9 repelling beads joined by 21 springs into a bipyramid over a 7-gon

Classical beads a to i move in three dimensions. Each of the springs ab, ag, ah, ai, bc, bh, bi, cd, ch, ci, de, dh, di, ef, eh, ei, fg, fh, fi, gh, gi has the energy r²/2, and each of the 36 pairs of beads adds 1/r, r being their distance. Springs can cross. Enclose the lowest energy E₀.

Bounds are rounded outwards (lower ones down, upper ones up), the best c down, and energies in other dimensions up. Unless stated otherwise, gaps come from the printed bounds.

For any w > 0, 1/r ≥ m(w) − wr²/2 with m = (3/2)w^(1/3), and equality at w = 1/r³. Giving each pair a weight w leaves Σ m(w) plus a quadratic form in the positions, with the matrix Ω = L − L(w), where L is the springs' graph Laplacian and L(w) that of the weights. So Ω ⪰ 0 proves E₀ ≥ Σ m(w).

Equal weights. The degrees are 4, 4, 4, 4, 4, 4, 4, 7, 7, and det(λ − L) = λ(λ − 7)(λ − 9)(λ³ − 13λ² + 54λ − 71)². Its lowest nonzero root, 2.753, must cover the eigenvalue 9w of L(w), so w = 0.3058 (rounded down) and E₀ ≥ 36.38.

Paths. There are 21, 15 pairs at graph distances D = 1, 2. Try w = c/D³. By Cauchy–Schwarz a pair's r² is at most D times the sum of r² along a shortest path, so it loads each spring there by c/D², shared equally among such paths. The loads, divided by c, are
ah ai bh bi ch ci dh di eh ei fh fi gh gi: 1 + (38/21)/4 = 1.4524
ab ag bc cd de ef fg: 1 + (2/3)/4 = 1.1667
Loads up to 1 keep Ω ⪰ 0, so c ≈ 0.6885. The unrounded c gives m ≈ 1.3245, 0.6623 and E₀ ≥ 37.74. Testing Ω directly allows c = 0.779, for 39.33.

Free weights. E is convex in the Gram matrix of the beads, so its minimum in 8 dimensions is easy to find, and its unrounded distances give the best w, here rounded down.
pairs | D | r | w | m | r in 3D
ab ag bc cd de ef fg | 1 | 0.990 | 1.02 | 1.50993 | 0.98
ah ai bh bi ch ci dh di eh ei fh fi gh gi | 1 | 1.202 | 0.576 | 1.24805 | 1.21
ac af bd bg ce df eg | 2 | 1.758 | 0.184 | 0.85316 | 1.76
ad ae be bf cf cg dg | 2 | 2.165 | 0.0984 | 0.69251 | 2.19
hi | 2 | 0.877 | 1.48 | 1.70941 | 0.87
Ω has the diagonal 0.243, 0.243, 0.243, 0.243, 0.243, 0.243, 0.243, 1.488, 1.488, and exact elimination finds only the positive pivots 0.243, 0.242, 0.104, 0.04, 0.04, 0.03, 0.02, 0.004. So E₀ ≥ 40.571. Weights of 14 digits (<0.01 s) give 40.6134, and with the best of 150 descents in 3D,
40.6134 ≤ E₀ ≤ 40.6168.

Relative to the upper bound, the gap is 10% with equal weights, 7.1% with paths, 3.2% with the best c and 0.0084% with free weights. The relaxed optimum spans 5 dimensions (numerically), with Σx² = 4.30, 4.30, 0.385, 0.0791, 0.0791 along its principal axes. The trial has Σx² = 4.43, 4.43, 0.380. Of the gap, from unrounded values, under 0.1% is the quadratic form Ω, and the tangents lose over 99.9%, led by the rows of ab (59.5%), ad (27.0%) and ah (11.2%). The best energies found in 1D (53.6405) and in 2D (41.4296) obey the same bound.